A Delsarte–Yudin test of 3 mutually unbiased bases in dimension 16 as a ground state of exp(−r²) on ℂP¹⁵

N = 48 pure states of a system with 16 levels act as classical particles. Unit vectors x and y have the distance r = √(1 − |⟨x,y⟩|²). The energy E sums exp(−r²) over all 1128 pairs, and E₀ is its minimum. The candidate is 3 of the 17 mutually unbiased bases that are known to exist here.

Bounds are rounded outwards (lower ones down, upper ones up). Unlike other decimals, differences from a bound (also as percentages) use its printed value.

A vector is orthogonal to the 15 others of its basis, and has squared overlap 1/16 with the 32 in other bases.

With t = |⟨x,y⟩|², a pair has f(t) = exp(t − 1). The zonal polynomials of ℂP¹⁵ are P₁ = (16t − 1)/15, P₂ = (153t² − 34t + 1)/120, P₃ = (1140t³ − 513t² + 54t − 1)/680, … Decimals are calculated from unrounded values, and then rounded.
t | partners n | f | P₁ | P₂ | P₃
0 | 15 | 0.3678794 | −1/15 | 1/120 | −1/680
1/16 | 32 | 0.3916056 | 0 | −9/2048 | 133/139264
So E/N = ½ Σ n f = 9.02479. The candidate's structure factors S_k = 1 + Σ n P_k are S₁ = 0, S₂ = 63/64, S₃ = 4389/4352, so it's a 1-design. Any configuration's S_k are sums of squares, and for h = Σ c_k P_k,
2E/N = 48c₀ − h(1) + Σ n (f − h) + Σ_(k≥1) c_k S_k.
A bound needs h ≤ f and c₁, c₂, … ≥ 0.

Interpolating f at its own 0, 1/16, 1/16 gives Newton coefficients 0.3678794, 0.379619, 0.1917865, and h = 0.3922667 + 0.3846108 P₁ + 0.1504208 P₂. It proves E₀/N ≥ 8.95075, and misses the candidate by (c₂S₂)/2 ≈ 0.0740.

With S₁ = 0 the 47 partners have the mean t = 2/47, so Jensen's inequality suggests a tangent there. At t = 2/47, f = 0.3838717 and f′ = 0.3838717, so the tangent is h = 0.3915287 + 0.3598798 P₁. The slack f − h = (t − 2/47)² f⁽²⁾(ξ)/2 is nonnegative, like every derivative of f. Hence E₀/N ≥ (48c₀ − h(1))/2 ≈ (48 × 0.3915287 − 0.7514085)/2, and
9.02098 ≤ E₀/N ≤ 9.02479.

These bounds differ by 0.00381, which is 2.0% of the 0.194 saved over random positions. Of the slack, 67.6% comes from t = 0 and 32.4% from t = 1/16. The candidate is not a ground state: numerical descent reaches a verified E/N ≤ 9.02100, which is below the candidate's E/N by 0.00379, or 99% of the gap. So 9.02098 ≤ E₀/N ≤ 9.02100.